As–H stretches of arsine with 2 quanta

In arsine (SMILES [AsH3]), take 3 As–H bonds that share their As atom, and no other motion. With Δrᵢ a bond's extension and Morse parameters a = 1.53 Å⁻¹, let xᵢ = aᵢΔrᵢ ∈ ℝ, pᵢ = −i∂/∂xᵢ and yᵢ = 1 − exp(−xᵢ). Masses, angles and B3LYP/def2-TZVPP force constants, rounded, give in cm⁻¹

H = 39.7(p₁² + p₂² + p₃²) − 0.04(p₁p₂ + p₁p₃ + p₂p₃) + 30100(y₁² + y₂² + y₃²) − 180(y₁y₂ + y₁y₃ + y₂y₃).

With eigenvalues E₀ ≤ E₁ ≤ … counted by multiplicity, enclose the cluster E₄ to E₉, in which the bonds share 2 quanta. All claims are about this model, not about experiment.

Bounds, including derived ones and the highest Ritz value, are rounded outwards (lower ones down, upper ones up), and the fraction paid for each cross term is rounded up. Percentages come from the printed numbers.

Uncoupled, the Morse levels are 2186.294(v + ½) − 39.7(v + ½)². In products of those states the cluster's diagonal energies are 7383.4 for |200⟩, |020⟩, |002⟩; 7462.6 for |110⟩, |101⟩, |011⟩. Moving one quantum gives elements such as ⟨200|H|110⟩ = −5.0 and ⟨110|H|101⟩ = −3.6; for harmonic bonds 1 and 2 with a single quantum it would be −0.02·27.54 − 90/27.54 = −3.8, where 27.54 is √(30100/39.7). The eigenvalues of this block are the usual local-mode estimate, and are not bounds.

To count levels, pay for each cross term out of its two squares (2|ab| ≤ a² + b²). That leaves 0.998 of the pᵢ² terms and 0.994 of the yᵢ² terms, so H is at least a sum of Morse oscillators with levels 2177.544(v + ½) − 39.6206(v + ½)². It gives E₄ ≥ 7353.9, which is 27.9 too low. But it has just 10 states with at most 2 quanta, and the lowest of the others, |003⟩, proves E₁₀ ≥ 9293.7.

That is 1827 above the highest Ritz value in those 10 products, 7466.48, so Temple's inequality, with that Ritz vector's variance, gives E₉ ≥ 7466.43. For the other levels it would divide by spacings inside the cluster. Lehmann's method needs only the outer gap: if (H − λ)(H − 9293.7) is negative on a j-dimensional space, then E_(10−j) > λ. The table gives the distance between Lehmann's and Ritz's bounds before rounding (but with their floating-point margins), for three levels and for the widest in the cluster, which is also given relative to the cluster's spread of 84.7.

quanta in the basis | functions | E₀ | E₄ | E₉ | widest | widest/spread | time
≤ 2 | 10 | 0.00026 | 0.033 | 0.033 | 0.055 | 0.065% | 70 ms
≤ 4 | 35 | 1.7×10⁻⁶ | 0.0032 | 0.0024 | 0.0036 | 0.0043% | 100 ms
≤ 6 | 84 | 8.9×10⁻⁸ | 4.5×10⁻⁵ | 2.5×10⁻⁵ | 4.5×10⁻⁵ | 5.3×10⁻⁵% | 200 ms
≤ 8 | 165 | 1.0×10⁻⁷ | 9.8×10⁻⁷ | 4.8×10⁻⁷ | 9.8×10⁻⁷ | 1.2×10⁻⁶% | 700 ms

The best enclosures are 3249.48141 ≤ E₀ ≤ 3249.48142 and the following. The last column is the Ritz state's weight on products with all quanta in one bond, uncertified.

level | enclosure | block's eigenvalue | which is | weight
E₄ | [7381.78285, 7381.78286] | 7381.7998 | too high | 0.98
E₅, E₆ | [7383.21439, 7383.21440] | 7383.2341 | too high | 1.00
E₇ | [7456.65730, 7456.65731] | 7456.6786 | too high | 0.02
E₈, E₉ | [7466.45314, 7466.45315] | 7466.4704 | too high | 0.004

The same calculation encloses the lower clusters. The lowest 3 levels of a cluster span [10.838, 10.839] with 1 quantum and [1.4315, 1.4316] with 2. So for these As–H bonds the span provably shrinks from 1 to 2 quanta.

Gaps and ratios use the printed bounds unless stated. Intermediate decimals and uncertified values are each rounded from full precision.